Which solvable potential comes closest to the tanh-regularized Coulomb potential?

In the continuum in three dimensions, H = −½∇² + V(r) in atomic units, with V(r) = −tanh(0.5r)/r. With n radial nodes, bound the levels (n = 0, ℓ = 1), (n = 1, ℓ = 0), (n = 0, ℓ = 2) and (n = 1, ℓ = 1) by pointwise comparison with solvable potentials. Errors, in brackets, are relative to the binding energy.

Bounds are rounded outwards (lower ones down, upper ones up). Errors and the gap come from the printed numbers.

Let U be V plus the centrifugal term. If U − W ≥ c everywhere, min–max puts each level above c plus W's level, and U − W ≤ c puts it below. Each c is proved in interval arithmetic, for rounded parameters. Only some of the forms tried are listed. On each side the last is the best, leaving aside any that barely improves on a simpler one. Errors are measured from the middle of the node count's interval.

For n = 0, ℓ = 1, U = −tanh(0.5r)/r + 1/r², and a validated node count gives −0.10765 < E < −0.10764.
- The Coulomb form, W = ½[s(s − 1)/r² − b/r], has the level ½[−b²/(2n + 2s)²]. With s = 2 and b = 1.77: W = 1/r² − 0.885/r and U − W ≥ −0.0207, tightest at r ≈ 4.6. Adding ½[−(1.77/4)²] ≈ −0.0979 gives E ≥ −0.119 (11%).
- The Pöschl–Teller form, W = ½[α²s(s − 1)/sinh²(αr) − α²b(b + 1) sech²(αr)], has the level ½[−α²(b − s − 2n)²] if b > s + 2n. With α = 0.22, s = 1.77 and b = 2.8: W = 0.03298218/sinh²(0.22r) − 0.257488 sech²(0.22r) and U − W ≥ −0.08559, tightest at r ≈ 2.7 and 6.9. Adding ½[−(0.22·1.03)²] ≈ −0.02567 gives E ≥ −0.1113 (3.4%).
- From below, the search found no gain from moving s away from 2 in the Coulomb form.
- The oscillator form, W = ½[s(s − 1)/r² + b²r²], has the level ½[b(4n + 2s + 1)]. With s = 2 and b = 0.0613: W = 1/r² + 0.001878845r² and U − W ≤ −0.2326, tightest at r ≈ 6.4. Adding ½[0.0613·5] ≈ 0.1533 gives E ≤ −0.079 (27%).
- Pöschl–Teller, with α = 0.14, s = 2 and b = 5.06: W = 0.0196/sinh²(0.14r) − 0.30050328 sech²(0.14r) and U − W ≤ 0.0003, tightest at r ≈ 5.4 and ∞. Adding ½[−(0.14·3.06)²] ≈ −0.0918 gives E ≤ −0.091 (15%).
- Kratzer, with s = 2.54 and b = 2.56: W = 1.9558/r² − 1.28/r and U − W ≤ 0.02096, tightest at r ≈ 6.2. Adding ½[−(2.56/5.08)²] ≈ −0.12698 gives E ≤ −0.1060 (1.5%).
- From above, the search found no gain from moving s away from 2 in the oscillator form.
The gap is 4.9%. This is how far the two best curves lie from U:
r | 2.1 | 3.6 | 5.7 | 8.6 | 12
probability inside r | 2% | 16% | 50% | 85% | 98%
Pöschl–Teller, below | 0.00557 | 0.00239 | 0.00108 | 0.00212 | 0.01372
Kratzer, above | 0.00046 | 0.00216 | 0.00009 | 0.00128 | 0.00426

For n = 1, ℓ = 0, U = −tanh(0.5r)/r, and a validated node count gives −0.08116 < E < −0.08115.
- Coulomb, with s = 1 and b = 1.76: W = −0.88/r and U − W ≥ −0.02179, tightest at r ≈ 4.5. Adding ½[−(1.76/4)²] ≈ −0.09680 gives E ≥ −0.1186 (46%).
- Pöschl–Teller, with α = 0.21, s = 0.92 and b = 3.61: W = −0.00162288/sinh²(0.21r) − 0.366958305 sech²(0.21r) and U − W ≥ −0.079, tightest at r ≈ 9.3. Adding ½[−(0.21·0.69)²] ≈ −0.01050 gives E ≥ −0.0895 (10%).
- Oscillator, with s = 1 and b = 0.0229: W = 0.000262205r² and U − W ≤ −0.12096, tightest at r ≈ 12. Adding ½[0.0229·7] ≈ 0.08015 gives E ≤ −0.0408 (50%).
- Pöschl–Teller, with α = 0.092, s = 1 and b = 6.49: W = −0.2057179432 sech²(0.092r) and U − W ≤ 0.0002, tightest at r ≈ 8.4 and ∞. Adding ½[−(0.092·3.49)²] ≈ −0.05155 gives E ≤ −0.0513 (37%).
- Kratzer, with s = 1.82 and b = 2.28: W = 0.7462/r² − 1.14/r and U − W ≤ 0.00658, tightest at r ≈ 1.6 and 11. Adding ½[−(2.28/5.64)²] ≈ −0.08171 gives E ≤ −0.0751 (7.5%).

For n = 0, ℓ = 2, U = −tanh(0.5r)/r + 3/r², and a validated node count gives −0.054803 < E < −0.054802.
- Pöschl–Teller, with α = 0.12, s = 2.2 and b = 3.47: W = 0.019008/sinh²(0.12r) − 0.11167848 sech²(0.12r) and U − W ≥ −0.04482, tightest at r ≈ 5.1 and 12. Adding ½[−(0.12·1.27)²] ≈ −0.01161 gives E ≥ −0.0565 (3.1%).
- Coulomb, with s = 3 and b = 1.99: W = 3/r² − 0.995/r and U − W ≥ −0.000543, tightest at r ≈ 8.2. Adding ½[−(1.99/6)²] ≈ −0.055001 gives E ≥ −0.05555 (1.4%).
- Oscillator, with s = 3 and b = 0.023: W = 3/r² + 0.0002645r² and U − W ≤ −0.12131, tightest at r ≈ 12. Adding ½[0.023·7] ≈ 0.08050 gives E ≤ −0.0408 (26%).
- Pöschl–Teller, with α = 0.078, s = 3 and b = 6.88: W = 0.018252/sinh²(0.078r) − 0.1649202048 sech²(0.078r) and U − W ≤ 0.0001, tightest at r ≈ 10 and ∞. Adding ½[−(0.078·3.88)²] ≈ −0.045795 gives E ≤ −0.0456 (17%).
- Kratzer, with s = 3.29 and b = 2.31: W = 3.76705/r² − 1.155/r and U − W ≤ 0.00785, tightest at r ≈ 9.8. Adding ½[−(2.31/6.58)²] ≈ −0.06162 gives E ≤ −0.0537 (2.0%).

For n = 1, ℓ = 1, U = −tanh(0.5r)/r + 1/r², and a validated node count gives −0.05019 < E < −0.05018.
- Coulomb, with s = 2 and b = 1.99: W = 1/r² − 0.995/r and U − W ≥ −0.00055, tightest at r ≈ 8.2. Adding ½[−(1.99/6)²] ≈ −0.05500 gives E ≥ −0.0556 (11%).
- Pöschl–Teller, with α = 0.14, s = 1.55 and b = 4.28: W = 0.0083545/sinh²(0.14r) − 0.22146432 sech²(0.14r) and U − W ≥ −0.05012, tightest at r ≈ 2.7 and 14. Adding ½[−(0.14·0.73)²] ≈ −0.00522 gives E ≥ −0.0554 (10%).
- Oscillator, with s = 2 and b = 0.0111: W = 1/r² + 0.000061605r² and U − W ≤ −0.07464, tightest at r ≈ 20. Adding ½[0.0111·9] ≈ 0.04995 gives E ≤ −0.0246 (51%).
- Pöschl–Teller, with α = 0.053, s = 2 and b = 8.64: W = 0.002809/sinh²(0.053r) − 0.1169802432 sech²(0.053r) and U − W ≤ 0.00003, tightest at r ≈ 15 and ∞. Adding ½[−(0.053·4.64)²] ≈ −0.03024 gives E ≤ −0.0302 (40%).
- Kratzer, with s = 2.42 and b = 2.24: W = 1.7182/r² − 1.12/r and U − W ≤ 0.00502, tightest at r ≈ 12. Adding ½[−(2.24/6.84)²] ≈ −0.05362 gives E ≤ −0.0486 (3.2%).

By these comparisons, the step from (n = 0, ℓ = 1) up to (n = 1, ℓ = 0) is between 0.016 and 0.037, which proves their order.